Eight impenetrable particles of unequal masses

Point particles of masses 2, 1, 2, 1, 2, 4, 4 and 2 keep that order in a hard box of length 1. H = −Σ(1/mᵢ)∂ᵢ², and ψ vanishes at every contact, so this is a billiard in an 8-simplex. Bound its ground energy E, in units of π².

Bounds are rounded outwards (lower ones down, upper ones up). Percentages come from the printed bounds.

Equal masses m are free fermions with E = 204/m, and adding mass lowers E, so 51 ≤ E ≤ 204.

Let s₀, …, s₈ be the gaps. Their product φ is positive, and its local energy Hφ/φ, whose minimum is a lower bound (Barta), is 1/(s₀s₁) + 2/(s₁s₂) + 1/(s₂s₃) + 2/(s₃s₄) + 1/(s₄s₅) + 1/(2s₅s₆) + 1/(2s₆s₇) + 1/(s₇s₈). Apply AM–GM with the weights (7, 8, 4, 8, 5, 4, 4, 8)/48. The resulting monomial is least at s = (7, 15, 12, 12, 13, 9, 8, 12, 8)/96, so π²E ≥ 8×48³/(7⁷·8³⁶·9⁹·10⁵·12³⁶·13¹³·14⁷·15¹⁵·16¹⁶)^(1/48), or E ≥ 66.33.

Dropping the kinetic energy of every (k + 1)-th particle turns it into a wall that may stand anywhere. A block between walls costs e/length², and by Hölder the blocks together cost at least (Σ∛e)³. Unequal blocks are triangles and tetrahedra, certified by finite elements. Their e and all cube roots are rounded down.

k | frozen particles | blocks' masses and e | cost
1 | 1, 3, 5, 7 | (1) 1; (1) 1; (4) 1/4; (2) 1/2 | (1 + 1 + 0.629 + 0.793)³ ≥ 40.07
1 | 2, 4, 6, 8 | (2) 1/2; (2) 1/2; (2) 1/2; (4) 1/4 | (0.793 + 0.793 + 0.793 + 0.629)³ ≥ 27.21
2 | 1, 4, 7 | (1, 2) 3.643; (2, 4) 1.821; (2) 1/2 | (1.538 + 1.221 + 0.793)³ ≥ 44.81
2 | 2, 5, 8 | (2) 1/2; (2, 1) 3.643; (4, 4) 5/4 | (0.793 + 1.538 + 1.077)³ ≥ 39.58
2 | 3, 6 | (2, 1) 3.643; (1, 2) 3.643; (4, 2) 1.821 | (1.538 + 1.538 + 1.221)³ ≥ 79.34
3 | 1, 5 | (1, 2, 1) 11.72; (4, 4, 2) 4.581 | (2.271 + 1.660)³ ≥ 60.74
3 | 2, 6 | (2) 1/2; (2, 1, 2) 8.892; (4, 2) 1.821 | (0.793 + 2.071 + 1.221)³ ≥ 68.16
3 | 3, 7 | (2, 1) 3.643; (1, 2, 4) 7.518; (2) 1/2 | (1.538 + 1.958 + 0.793)³ ≥ 78.89
3 | 4, 8 | (2, 1, 2) 8.892; (2, 4, 4) 4.581 | (2.071 + 1.660)³ ≥ 51.93

Each particle moves in k of its k + 1 rows, so E ≥ 40.07 + 27.21 ≥ 67.28, E ≥ (44.81 + 39.58 + 79.34)/2 ≥ 81.86 and E ≥ (60.74 + 68.16 + 78.89 + 51.93)/3 ≥ 86.57. From above, try Πsᵃ, with a power a for each gap.

gap | adjacent Σ1/m | a | Σ(1/m)/(2a − 1) | mean s
s₀ | 1/2 | 5/4 | 1/3 | 3.5/36.5 = 0.096
s₁ | 1/2 + 1 = 3/2 | 7/4 | 3/5 | 4.5/36.5 = 0.123
s₂ | 1 + 1/2 = 3/2 | 7/4 | 3/5 | 4.5/36.5 = 0.123
s₃ | 1/2 + 1 = 3/2 | 7/4 | 3/5 | 4.5/36.5 = 0.123
s₄ | 1 + 1/2 = 3/2 | 7/4 | 3/5 | 4.5/36.5 = 0.123
s₅ | 1/2 + 1/4 = 3/4 | 3/2 | 3/8 | 4/36.5 = 0.110
s₆ | 1/4 + 1/4 = 1/2 | 5/4 | 1/3 | 3.5/36.5 = 0.096
s₇ | 1/4 + 1/2 = 3/4 | 3/2 | 3/8 | 4/36.5 = 0.110
s₈ | 1/2 | 5/4 | 1/3 | 3.5/36.5 = 0.096

With Σ(2a + 1) = 36.5 and the fourth column's sum, Dirichlet's integral gives π²E ≤ 35.5×34.5×(83/20)/4. A polynomial factor improves on it:

degree | terms | E ≤ | excess over 86.57 | time
0 | 1 | 128.8 | 49% | 6 ms
1 | 9 | 126.8 | 46% | 8 ms
2 | 45 | 118.3 | 37% | 10 ms
3 | 165 | 115.4 | 33% | 40 ms

So 86.57 ≤ E ≤ 115.4, where the lower bound is that of k = 3. The last trial state has the mean gaps (0.091, 0.131, 0.131, 0.131, 0.131, 0.104, 0.090, 0.102, 0.089).